Concavity in a coupling for the spin-1 XXZ model on a star with six arms

The bonds ⟨ij⟩ are 1–2, 1–3, 1–4, 1–5, 1–6, 1–7. H = Σ J [SᵢˣSⱼˣ + SᵢʸSⱼʸ + Δ SᵢᶻSⱼᶻ], in the sector whose total Sᶻ is N below its maximum. Bound the lowest eigenvalue E(Δ) over the whole range given, and at its midpoint the ground-state mean O of dH/dΔ, which is Σ J SᵢᶻSⱼᶻ.
  (a) N = 7; J = 2; −4 ≤ Δ ≤ 0
  (b) N = 7; J = 2; 0 ≤ Δ ≤ 2
  (c) N = 7; J = 2; 2 ≤ Δ ≤ 4

Bounds are rounded outwards (lower ones down, upper ones up). Percentages come from the rounded numbers as printed.

(a) Turn site 1 by π about z, which reverses the sign of the transverse terms (Marshall). Label each site by its number m of steps down from Sᶻ = 1, and write each coefficient as ψ times the root of the product of the binomial coefficients C(2, m). No off-diagonal element is positive, so by Perron–Frobenius some ground state is nonnegative and has every symmetry. Up to the site permutations (2 3 4 5 6 7) and (2 3), and flipping all spins, the amplitudes (with their weights) are ψ₁ on 2221000 (240), ψ₂ on 2211100 (960), ψ₃ on 2111110 (384), ψ₄ on 1222000 (40), ψ₅ on 1221100 (720), ψ₆ on 1211110 (960), ψ₇ on 1111111 (128). The weight w counts the configurations that share an amplitude, times that product. H is symmetric for the squared norm Σ wψ², and ⟨H⟩ = Σ wψ(Hψ)/Σ wψ². On the amplitudes, H acts as
  (Hψ)₁ = −2Δψ₁ − 2ψ₄ − 12ψ₅
  (Hψ)₂ = −2Δψ₂ − 6ψ₅ − 8ψ₆
  (Hψ)₃ = −2Δψ₃ − 10ψ₆ − 4ψ₇
  (Hψ)₄ = −12ψ₁
  (Hψ)₅ = −4ψ₁ − 8ψ₂
  (Hψ)₆ = −8ψ₂ − 4ψ₃
  (Hψ)₇ = −12ψ₃

For any positive ψ, the lowest level is a weighted average of the entry-by-entry ratios Hψ/ψ, as the overlap of ψ with that nonnegative ground state shows. So the least ratio is a lower bound (Barta). Barta's bound at the two ends:
  at Δ = −4, ψ = (47, 47, 47, 59, 59, 59, 59) gives Hψ = (−450, −450, −450, −564, −564, −564, −564) and E ≥ −450/47 ≥ −9.58
  at Δ = 0, ψ = (27, 27, 27, 25, 25, 25, 25) gives Hψ = (−350, −350, −350, −324, −324, −324, −324) and E ≥ −350/27 ≥ −12.97
A minimum of linear functions is concave, so in between E lies above the chord through these bounds: E ≥ −12.97 − 0.8475Δ.

The trial state (13, 13, 13, 14, 14, 14, 14) gives
  E ≤ [−611520 − 2446080 − 978432 − 87360 − 1572480 − 2096640 − 279552 + (−81120 − 324480 − 129792)Δ]/(40560 + 162240 + 64896 + 7840 + 141120 + 188160 + 25088) = (−8072064 − 535392Δ)/629904,
so −11.275 ≤ E(−2) ≤ −11.11. The midpoint's ground state is a trial state at both ends, so E(midpoint ± s) ≤ E(midpoint) ± sO. Thus (−12.97 + 11.11)/2 ≤ O ≤ (−11.11 + 9.58)/2, or −0.930 ≤ O ≤ −0.765. Numerically (uncertified) E(−2) ≈ −11.115 and O ≈ −0.848, so the range is 19% of |O|.

(b) Now
  (Hψ)₁ = −2Δψ₁ − 2ψ₄ − 12ψ₅
  (Hψ)₂ = −2Δψ₂ − 6ψ₅ − 8ψ₆
  (Hψ)₃ = −2Δψ₃ − 10ψ₆ − 4ψ₇
  (Hψ)₄ = −12ψ₁
  (Hψ)₅ = −4ψ₁ − 8ψ₂
  (Hψ)₆ = −8ψ₂ − 4ψ₃
  (Hψ)₇ = −12ψ₃

Barta's bound at the two ends:
  at Δ = 0, ψ = (27, 27, 27, 25, 25, 25, 25) gives Hψ = (−350, −350, −350, −324, −324, −324, −324) and E ≥ −350/27 ≥ −12.97
  at Δ = 2, ψ = (34, 34, 34, 27, 27, 27, 27) gives Hψ = (−514, −514, −514, −408, −408, −408, −408) and E ≥ −257/17 ≥ −15.12
The chord gives E ≥ −12.97 − 1.075Δ.

The trial state (7, 7, 7, 6, 6, 6, 6) gives
  E ≤ [−141120 − 564480 − 225792 − 20160 − 362880 − 483840 − 64512 + (−23520 − 94080 − 37632)Δ]/(11760 + 47040 + 18816 + 1440 + 25920 + 34560 + 4608) = (−1862784 − 155232Δ)/144144,
so −14.045 ≤ E(1) ≤ −14. The ends then give (−15.12 + 14) ≤ O ≤ (−14 + 12.97), or −1.120 ≤ O ≤ −1.030. Numerically E(1) ≈ −14.000 and O ≈ −1.077, so the range is 8.4% of |O|.

(c) Now
  (Hψ)₁ = −2Δψ₁ − 2ψ₄ − 12ψ₅
  (Hψ)₂ = −2Δψ₂ − 6ψ₅ − 8ψ₆
  (Hψ)₃ = −2Δψ₃ − 10ψ₆ − 4ψ₇
  (Hψ)₄ = −12ψ₁
  (Hψ)₅ = −4ψ₁ − 8ψ₂
  (Hψ)₆ = −8ψ₂ − 4ψ₃
  (Hψ)₇ = −12ψ₃

Barta's bound at the two ends:
  at Δ = 2, ψ = (34, 34, 34, 27, 27, 27, 27) gives Hψ = (−514, −514, −514, −408, −408, −408, −408) and E ≥ −257/17 ≥ −15.12
  at Δ = 4, ψ = (60, 60, 60, 41, 41, 41, 41) gives Hψ = (−1054, −1054, −1054, −720, −720, −720, −720) and E ≥ −527/30 ≥ −17.57
The chord gives E ≥ −12.67 − 1.225Δ.

The trial state (15, 15, 15, 11, 11, 11, 11) gives
  E ≤ [−554400 − 2217600 − 887040 − 79200 − 1425600 − 1900800 − 253440 + (−108000 − 432000 − 172800)Δ]/(54000 + 216000 + 86400 + 4840 + 87120 + 116160 + 15488) = (−7318080 − 712800Δ)/580008,
so −16.345 ≤ E(3) ≤ −16.3. The ends then give (−17.57 + 16.3) ≤ O ≤ (−16.3 + 15.12), or −1.270 ≤ O ≤ −1.180. Numerically E(3) ≈ −16.304 and O ≈ −1.225, so the range is 7.3% of |O|.